Is there a gap in a qutrit chain with the moves 002 ↔ 100 and 011 ↔ 102?

Each site of an infinite chain has the states |0⟩, |1⟩, |2⟩, and H = Σhᵢ, where hᵢ acts on 3 consecutive sites as 2P₁ + P₂ + P₃, with orthogonal projectors on
P₁: |002⟩ − |100⟩
P₂: |011⟩ − 2|102⟩
P₃: |110⟩
Bound Δ, the infimum of the positive spectrum over all finite defects and domain walls between zero-energy states.

Lower bounds on the levels εₘ are rounded down.

The moves conserve the count N(1) + N(2). Up to period 3, the repeating patterns on which no term acts are 0, 1, 2, 01, 02, 12, 012, 022, 112 and 122.

On 4 sites, h₁+h₂ splits the strings on which it acts into connected classes:
0002 0100 (and 3 more with this spectrum): [[1,−1], [−1,1]], eigenvalues 0, 2
0011 0102 (and 3 more with this spectrum): [[1,−2], [−2,4]]/5, eigenvalues 0, 1
0022 1002 1100: [[1,−1,0], [−1,2,−1], [0,−1,2]], characteristic polynomial x³ − 5x² + 6x − 1, eigenvalues 0.198, 1.55, 3.25
0110 1020: [[6,−2], [−2,4]]/5, characteristic polynomial 5x² − 10x + 4, eigenvalues (5 − √5)/5, (5 + √5)/5
1011 1102: [[1,−2], [−2,9]]/5, characteristic polynomial 5x² − 10x + 1, eigenvalues (5 − 2√5)/5, (5 + 2√5)/5
1101 (and 2 more with this spectrum): 1

On 5 sites, h₁+h₂+h₃ has these lowest classes:
00022 01002 01100 10200: [[5,−5,0,0], [−5,10,−5,0], [0,−5,11,−2], [0,0,−2,4]]/5, characteristic polynomial 5x⁴ − 30x³ + 53x² − 30x + 4, eigenvalues 0.191, 0.717, 1.74, 3.35
00110 01020 (and 3 more with this spectrum): [[6,−2], [−2,4]]/5, characteristic polynomial 5x² − 10x + 4, eigenvalues (5 − √5)/5, (5 + √5)/5
00211 10011 10102: [[5,−5,0], [−5,6,−2], [0,−2,4]]/5, characteristic polynomial x(5x² − 15x + 9), eigenvalues 0, (15 − 3√5)/10, (15 + 3√5)/10
00220 10020 11000 (and 2 more with this spectrum): [[1,−1,0], [−1,2,−1], [0,−1,2]], characteristic polynomial x³ − 5x² + 6x − 1, eigenvalues 0.198, 1.55, 3.25
00222 10022 11002 11100: [[1,−1,0,0], [−1,2,−1,0], [0,−1,3,−1], [0,0,−1,2]], characteristic polynomial x⁴ − 8x³ + 20x² − 17x + 3, eigenvalues 0.236, 1.31, 2.40, 4.06
01011 01102 10202: [[1,−2,0], [−2,10,−2], [0,−2,4]]/5, characteristic polynomial 25x³ − 75x² + 46x − 4, eigenvalues 0.104, 0.701, 2.19
10111 11021 (and 2 more with this spectrum): [[1,−2], [−2,9]]/5, characteristic polynomial 5x² − 10x + 1, eigenvalues (5 − 2√5)/5, (5 + 2√5)/5

Lower bounds. Let εₘ be the least nonzero level of m consecutive terms with open ends. Terms more than 2 apart commute, so their products are ≥ 0, and ‖h‖ ≤ 2. Squaring the block and adding its translates, as Knabe did, then gives Δ ≥ (mεₘ − 2² × 2)/(m − 2), which no length below makes positive. A semidefinite program also looks for a γ for which H² − γH splits into positive m-term pieces and positive distant products, so Δ ≥ γ.
m | largest matrix | εₘ ≥ | in the class of | unknowns in the program | γ | seconds
3 | 4 | 0.1039 | 01011 | 23 | fails (≈ −0.40) | 0.05
4 | 6 | 0.1039 | 001011 | 113 | fails (≈ −0.037) | 0.1
5 | 8 | 0.1039 | 0001011 | 485 | fails (≈ −0.020) | 0.5
6 | 10 | 0.0840 | 00202022 | – | not run | 0.3

Upper bounds. H maps a finite defect in such patterns only to other shapes and positions of it, and any positive level among these is at least Δ (z is the Bloch phase per step, tried at ±1). A search of hundreds of defects for low levels gave these examples:
- …0101 1 0202… only hops, in steps of 2. On it 5H = 10 − 2z − 2z⁻¹. At z = 1 this is 6/5.
- …111 00 222… only hops, in steps of 1. On it H = 3 − z − z⁻¹. At z = 1 this is 1.
- …1010 0 0202… only hops, in steps of 2. On it H = 2 − z − z⁻¹. Its rank is 0 at z = 1 but 1 at z = −1. So a band rises continuously from zero, as about 4.0 times the squared change in wave number.

Hence Δ = 0, and no block of any length could give a positive bound.